Order of two Bloch levels at Γ in an orthorhombic lattice with space group Pnma

A particle in the infinite continuum has H = −∇² + V, with

V = −0.6 C₁ + 0.6 C₂ − 0.4 C₃
C₁ = cos x cos z
C₂ = sin y sin z
C₃ = sin 2x sin y

The coordinates are the phases bᵢ·r of the cell's reciprocal basis, so ∇² = ∂x² + 1.5∂y² + 0.5∂z², with energies in units of ħ²b₁²/2m. Reciprocal vectors G = (h, j, l) have integer entries, and |G|² = h² + 1.5j² + 0.5l².

At Bloch vector k = (0, 0, 0), sector A is even under (x, y, z) → (x, −y + π, z), and odd under (−x + π, y + π, z + π) and (x + π, −y + π, −z + π). Sector B is even under (x, −y + π, z) and (x + π, y, −z + π), and odd under (−x + π, y + π, z + π). Bound their lowest levels, E_A and E_B, and Δ = E_B − E_A.

Bounds are rounded outwards (lower ones down, upper ones up). Percentages and bounds on Δ come from the printed numbers.

Term by term V ≥ −(0.6×1 + 0.6×1 + 0.4×1) = −1.6, and subdividing the cell proves V ≥ v = −1.16.

Sector A has symmetrized waves of kinetic energy 0.5, 1, 1.5, …, of which nine are needed.

function | kinetic energy t | mean square
f₁ = cos z | 0.5 | 1/2
f₂ = cos x | 1 | 1/2
f₃ = sin x sin y | 2.5 | 1/4
f₄ = cos x sin y sin z | 3 | 1/8
f₅ = cos x cos 2z | 3 | 1/4
f₆ = sin y sin 2z | 3.5 | 1/4
f₇ = cos 2x cos z | 4.5 | 1/4
f₈ = sin 2x sin y cos z | 6 | 1/8
f₉ = sin 3x sin y | 10.5 | 1/4

C₁f₁ = (1/2) f₂ + (1/2) f₅
C₂f₁ = (1/2) f₆
C₃f₁ = f₈
Vf₁ = −0.3 f₂ − 0.3 f₅ + 0.3 f₆ − 0.4 f₈
C₁f₂ = (1/2) f₁ + (1/2) f₇
C₂f₂ = f₄
C₃f₂ = (1/2) f₃ + (1/2) f₉
Vf₂ = −0.3 f₁ − 0.2 f₃ + 0.6 f₄ − 0.3 f₇ − 0.2 f₉

So f₁ has energy θ = 0.5, and squared couplings (after normalization) w₂ = 0.3² = 0.09, w₅ = 0.3²/2 = 0.045, w₆ = 0.3²/2 = 0.045 and w₈ = 0.4²/4 = 0.04. Orthogonal to f₁ and f₂, H ≥ t + v ≥ 1.5 − 1.16 = 0.34. So E = 0.293 is a lower bound if the Schur complement of H − E on f₁ and f₂ is nonnegative. Each other function lowers that by at most the product of its couplings over t + v − E, which leaves 1/2 × [[a, b], [b, c]], with
a = 0.207 − 0.045/1.547 − 0.045/2.047 − 0.04/4.547 ≥ 0.1471
c = 0.707 − 0.02/1.047 − 0.09/1.547 − 0.045/3.047 − 0.02/9.047 ≥ 0.6127
b = −0.3
As a > 0 and ac ≥ b², E_A ≥ 0.293. From above, f₁ + u f₂ has energy (0.5 − 0.6 u + u²)/(1 + u²), and u = 0.47 gives E_A ≤ 0.360.

Sector B starts at t = 0.5, 1.5, 1.5, …, of which nine are needed.

function | t | mean square
g₁ = sin z | 0.5 | 1/2
g₂ = sin y | 1.5 | 1/2
g₃ = cos x sin y cos z | 3 | 1/8
g₄ = cos x sin 2z | 3 | 1/4
g₅ = sin y cos 2z | 3.5 | 1/4
g₆ = sin 2x | 4 | 1/2
g₇ = sin 2x sin y sin z | 6 | 1/8
g₈ = cos 2y sin z | 6.5 | 1/4
g₉ = sin 2x cos 2y | 10 | 1/4

C₁g₁ = (1/2) g₄
C₂g₁ = (1/2) g₂ − (1/2) g₅
C₃g₁ = g₇
Vg₁ = 0.3 g₂ − 0.3 g₄ − 0.3 g₅ − 0.4 g₇
C₁g₂ = g₃
C₂g₂ = (1/2) g₁ − (1/2) g₈
C₃g₂ = (1/2) g₆ − (1/2) g₉
Vg₂ = 0.3 g₁ − 0.6 g₃ − 0.2 g₆ − 0.3 g₈ + 0.2 g₉

Here θ = 0.5, and w₂ = 0.3² = 0.09, w₄ = 0.3²/2 = 0.045, w₅ = 0.3²/2 = 0.045 and w₇ = 0.4²/4 = 0.04. Keeping g₁ and g₂, with E = 0.339 below 1.5 − 1.16:
a = 0.161 − 0.045/1.501 − 0.045/2.001 − 0.04/4.501 ≥ 0.0996
c = 1.161 − 0.09/1.501 − 0.04/2.501 − 0.045/5.001 − 0.02/8.501 ≥ 1.0736
b = 0.3
As a > 0 and ac ≥ b², E_B ≥ 0.339. From above, g₁ + u g₂ has energy (0.5 + 0.6 u + 1.5 u²)/(1 + u²), and u = −0.28 gives E_B ≤ 0.417.

So far −0.021 ≤ Δ ≤ 0.124, which leaves the order open. Now let P project on a sector's n functions of least kinetic energy, listed above or not. Ritz's upper bound ignores the rest. Schur's lower bound keeps the couplings to them, but lowers V to −1.16 among them. Aronszajn's lowers W = V + 1.16 ≥ 0 to WP(PWP)⁻¹PW, and also bounds the second level, which Temple's inequality needs.

sector | n | Ritz (upper) | Schur | Aronszajn | Temple | (upper − best lower)/splitting | time
A | 1 | 0.50 | −0.29 | −0.22 | no bound | 1225% | 4 ms
A | 3 | 0.360 | 0.292 | 0.297 | 0.134 | 107% | 4 ms
A | 7 | 0.327 | 0.314 | 0.314 | 0.257 | 22% | 4 ms
A | 16 | 0.31745 | 0.31679 | 0.31681 | 0.30977 | 1.1% | 4 ms
A | 36 | 0.3168770 | 0.3168691 | 0.3168692 | 0.3167183 | 0.013% | 7 ms
A | 81 | 0.31686971 | 0.31686963 | 0.31686963 | 0.31686732 | 0.00014% | 15 ms
B | 1 | 0.50 | 0.08 | 0.14 | no bound | 612% | 4 ms
B | 3 | 0.417 | 0.353 | 0.357 | 0.269 | 102% | 4 ms
B | 7 | 0.3841 | 0.3739 | 0.3742 | 0.3391 | 17% | 3 ms
B | 16 | 0.37598 | 0.37562 | 0.37563 | 0.37306 | 0.60% | 4 ms
B | 39 | 0.3756693 | 0.3756639 | 0.3756640 | 0.3755900 | 0.0090% | 7 ms
B | 88 | 0.37566430 | 0.37566427 | 0.37566427 | 0.37566388 | 5.1×10⁻⁵% | 19 ms

Hence 0.05879456 ≤ Δ ≤ 0.05879467, and A is lower. Among all the levels at this k (uncertified), E_A is band 2 and E_B is band 3.

First-order perturbation theory gives Δ = 0, missing the splitting. Second order gives 0.5 − 0.09/0.5 − 0.045/2.5 − 0.045/3 − 0.04/5.5 ≈ 0.2797 for A, which is provably too low, by about 63% of |Δ|. For B it gives 0.5 − 0.09/1 − 0.045/2.5 − 0.045/3 − 0.04/5.5 ≈ 0.3697, which is provably too low, by about 10% of |Δ|.

Against E_B ≈ 0.37566, at n = 7 the Ritz value, 0.38402, is 0.00836 too high and the Schur bound, 0.37390, is 0.00176 too low. The omitted part of the state has mean kinetic energy 6.1 and mean potential −0.2 (uncertified), where the bound assumes −1.16. Giving every omitted function the least of their kinetic energies, 4.5, makes the Schur bound 0.36829, which multiplies its error by 4.2. Using the floor −1.6 instead makes the Schur bound 0.37281, which multiplies its error by 1.6.